Moment hierarchy for the spin-1/2 Heisenberg model on a partly diamond-decorated CdSO₄ net, J = (1, 1, 0.3)

Spins 1/2 sit on the infinite CdSO₄ net with each bond of one kind replaced by a bonded pair of sites, each joined to both its ends. Its 3D cell has six sites (A1, A2, B1 to B4), and A1(1,0,0) is A1 shifted by (1,0,0) cells. Each cell's twelve bonds form three symmetry classes:
class 1, J₁ = 1: A1–A1(1,0,0), A2–A2(0,1,0) (original bonds, making chains)
class 2, J₂ = 1: A1–B1, A1–B2, A1–B3, A1–B4, A2–B1, A2–B2(0,0,−1), A2–B3(0,0,−1), A2–B4 (making one-dimensional strands)
class 3, J₃ = 0.3: B1–B4, B2–B3 (making dimers)
H = Σ J Sᵢ·Sⱼ counts each bond once, with ħ = 1. Bound the ground-state energy per site, e.

Bounds and proved ranges are rounded outwards (lower ends down, upper ends up), and a tiny safety margin can shift even round values. Gaps and percentages come from the printed numbers.

Let c₁, c₂, c₃ be the means of ⟨S·S⟩ over each class. Then e = (1/3)c₁ + (4/3)c₂ + 0.1 c₃. Squares give a first bound. Their four-spin terms cancel by S×S = iS, and an unbonded pair is given its extreme S·S.
Let S be A1's spin, and L₁ the sum over A1(1,0,0), A1(−1,0,0) and L₂ the sum over B1, B2, B3, B4. For U = −3.37 S − 0.23 L₁ − 0.5 L₂ + iS×(0.46 L₁ + L₂) and V = 1.69 + S·(0.46 L₁ + L₂),
  0 ≤ U†·U + V² = 11.373775 + 5.7822 S·L₁ + 11.49 S·L₂ + 0.2116 L₁² + 0.92 L₁·L₂ + L₂².
On average S·L₁ = 2c₁, S·L₂ = 4c₂, L₁² ≤ 2, L₁·L₂ ≤ 2 and L₂² ≤ 5 + 4c₃, so 11.5644 c₁ + 45.96 c₂ + 4c₃ ≥ −18.636975.
Multiplying by 0.02901 gives e ≥ −0.54066 + R, with the remainder R = −0.00215 c₁ + 0.00004 c₂ − 0.01604 c₃ (rounded away from zero). Since c₁ ≤ 1/4, c₂ ≥ −3/4 and c₃ ≤ 1/4, R ≥ −0.00458. So e ≥ −0.5453.

Any state bounds e from above. These repeat a unit along the given cell vectors, perhaps with commuting or disjoint gates on top, so that interval arithmetic can evaluate them on the infinite lattice.
optimized unit | repeated by | e ≤
twelve unentangled spins | (1,1,0) (1,−1,0) (0,0,1) | −0.3916
twelve spins with 24 commuting gates exp(−iθSᶻSᶻ), one a bond, in local axes | (1,1,0) (1,−1,0) (0,0,1) | −0.5018
two 12-site clusters | (1,1,0) (1,−1,1) (1,−1,−1) | −0.4859
one 12-site cluster joined by two 4-site gates | (1,1,0) (1,−1,0) (0,0,1) | −0.5083

The matrix ⟨P†Q⟩ over any list of operators is positive semidefinite in every state. A ground state averaged over symmetries keeps its energy, so entries can be equated under translations and 32 point operations, and many vanish or coincide by spin symmetries and time reversal. Optimizing over the remaining entries, or moments, is a semidefinite program, whose dual certificate is verified in interval arithmetic. Lists are centred on A1 and B1, with 1 included, and reach is the sum of an operator's sites' distances from the centre, in bonds. For example, with A1, A1(1,0,0), B1 as sites 0 to 2, the matrix's real part, summed over components, includes
P \ Q | S₀ | S₁ | S₂ | iS₀×S₁ | iS₀×S₂
S₀ | 3/4 | c₁ | c₂ | −c₁ | −c₂
S₁ | c₁ | 3/4 | ⟨S₁·S₂⟩ | c₁ | 0
S₂ | c₂ | ⟨S₁·S₂⟩ | 3/4 | 0 | c₂
iS₀×S₁ | −c₁ | c₁ | 0 | 3/8 − (1/2)c₁ | (1/2)⟨S₁·S₂⟩
iS₀×S₂ | −c₂ | 0 | c₂ | (1/2)⟨S₁·S₂⟩ | 3/8 − (1/2)c₂

rung | operators added (how many at each centre) | moments | e ≥ | relative gap to −0.5083 | uncertified c₁, c₂, c₃ | seconds
1 | Sᵢ to reach 1 (7+4) | 8 | −1.1751 | 131% | −0.75, −0.75, 0.75 | <0.1
2 | Sᵢ to reach 4 (93+70) | 198 | −1.1751 | 131% | −0.75, −0.75, 0.75 | <0.1
3 | Sᵢ·Sⱼ on bonds to reach 4 (26+15) | 244 | −0.6692 | 32% | −0.44, −0.41, 0.25 | <0.1
4 | Sᵢ×Sⱼ on bonds to reach 6 (58+47) | 566 | −0.5476 | 7.7% | −0.27, −0.36, 0.25 | 0.4
5 | rank-2 SᵢSⱼ on bonds to reach 4 (26+15) | 566 | −0.5476 | 7.7% | −0.27, −0.36, 0.25 | 0.4
6 | products of spins two steps apart to reach 3 (75+51) | 965 | −0.5263 | 3.5% | −0.24, −0.35, 0.25 | 0.9
7 | three-spin products to reach 2 (60+12) | 1340 | −0.5251 | 3.3% | −0.24, −0.35, 0.25 | 2
8 | Sᵢ to reach 5 (197+144); Sᵢ×Sⱼ on bonds to reach 7 (116+91); products of spins two steps apart to reach 4 (213+147); three-spin products to reach 4 (124+80) | 4401 | −0.5222 | 2.7% | −0.24, −0.35, 0.25 | 45
Rank 2 is the symmetric traceless part of the tensor product, and pairs two steps apart get all three products. Three-spin products live on connected triples, as Sᵢ(Sⱼ·Sₖ) and Sᵢ·(Sⱼ×Sₖ). The levels of a three-arm star require 2c₁ + c₂ ≥ −1.25, but rungs 1, 2 and 3 have −2.25, −2.25 and −1.29. Rung 4 has −0.90.

Starting from rung 7's −0.5251, each group of operators is either dropped or extended by one shell, and the extensions' gains were used to choose rung 8:
operators | e ≥ if dropped | next reach (how many) | moments | e ≥ if extended
Sᵢ | −0.5333 | 5 (197+144) | 2015 | −0.5244
Sᵢ·Sⱼ on bonds | −0.5251 | 5 (52+39) | 1501 | −0.5251
Sᵢ×Sⱼ on bonds | −0.5309 | 7 (116+91) | 2010 | −0.5245
rank-2 SᵢSⱼ on bonds | −0.5251 | 5 (52+39) | 1501 | −0.5251
products of spins two steps apart | −0.5298 | 4 (213+147) | 2312 | −0.5244
three-spin products | −0.5263 | 3 (116+48) | 1581 | −0.5243
Dropping Sᵢ costs most, 0.0082 or 49% of that rung's gap. Adding Sᵢ·Sⱼ on bonds gained 0.5059 at first, but none of that is lost by dropping them now.

Rung 8 raises the −0.5453 worked out above to −0.5222, with a separate certificate that isn't printed. So −0.5222 ≤ e ≤ −0.5083, which is 0.1167 to 0.1306 below the unentangled state's −0.3916. Diagonalizing 18 sites with periods (1,1,0) (1,−2,0) (0,0,1) gives an uncertified −0.5078, which the upper bound rules out for the infinite lattice. Minimizing and maximizing a mean under rung 7 and e ≤ −0.5083 bounds it too.
symmetry-averaged mean | rung 8, uncertified | best trial state | proved range
c₁ | −0.236 | −0.210 | −0.331 to −0.130
c₂ | −0.351 | −0.348 | −0.368 to −0.317
c₃ | 0.250 | 0.250 | ≥ 0.160
S·S on A1–A2 (2 steps) | 0.198 | not run | 0.113 to 0.241
S·S on A1–B1(1,0,0) (2 steps) | 0.202 | not run | 0.126 to 0.236
S·S on A1–A2(1,0,0) (3 steps) | −0.158 | not run | −0.245 to −0.039
S·S on A1–B1(0,0,1) (3 steps) | −0.191 | not run | not run
S·S on A1–B1(0,1,0) (4 steps) | 0.189 | not run | not run

At other values of J₃, rung 7 and a state with commuting gates, its repeating unit and angles chosen afresh for each row, give these bounds, beside the rung's uncertified means:
J₃ | e ≥ | e ≤ | relative gap | c₁ | c₂ | c₃ | S·S on A1–A2
−0.3 | −0.5751 | −0.5518 | 4.2% | −0.24 | −0.35 | 0.25 | 0.20
−0.1 | −0.5584 | −0.5351 | 4.4% | −0.24 | −0.35 | 0.25 | 0.20
0.1 | −0.5418 | −0.5185 | 4.5% | −0.24 | −0.35 | 0.25 | 0.20
0.5 | −0.5084 | −0.4851 | 4.8% | −0.24 | −0.35 | 0.25 | 0.20
0.7 | −0.4918 | −0.4685 | 5.0% | −0.24 | −0.35 | 0.25 | 0.20
1.1 | −0.4733 | −0.4351 | 8.8% | −0.26 | −0.26 | −0.13 | 0.12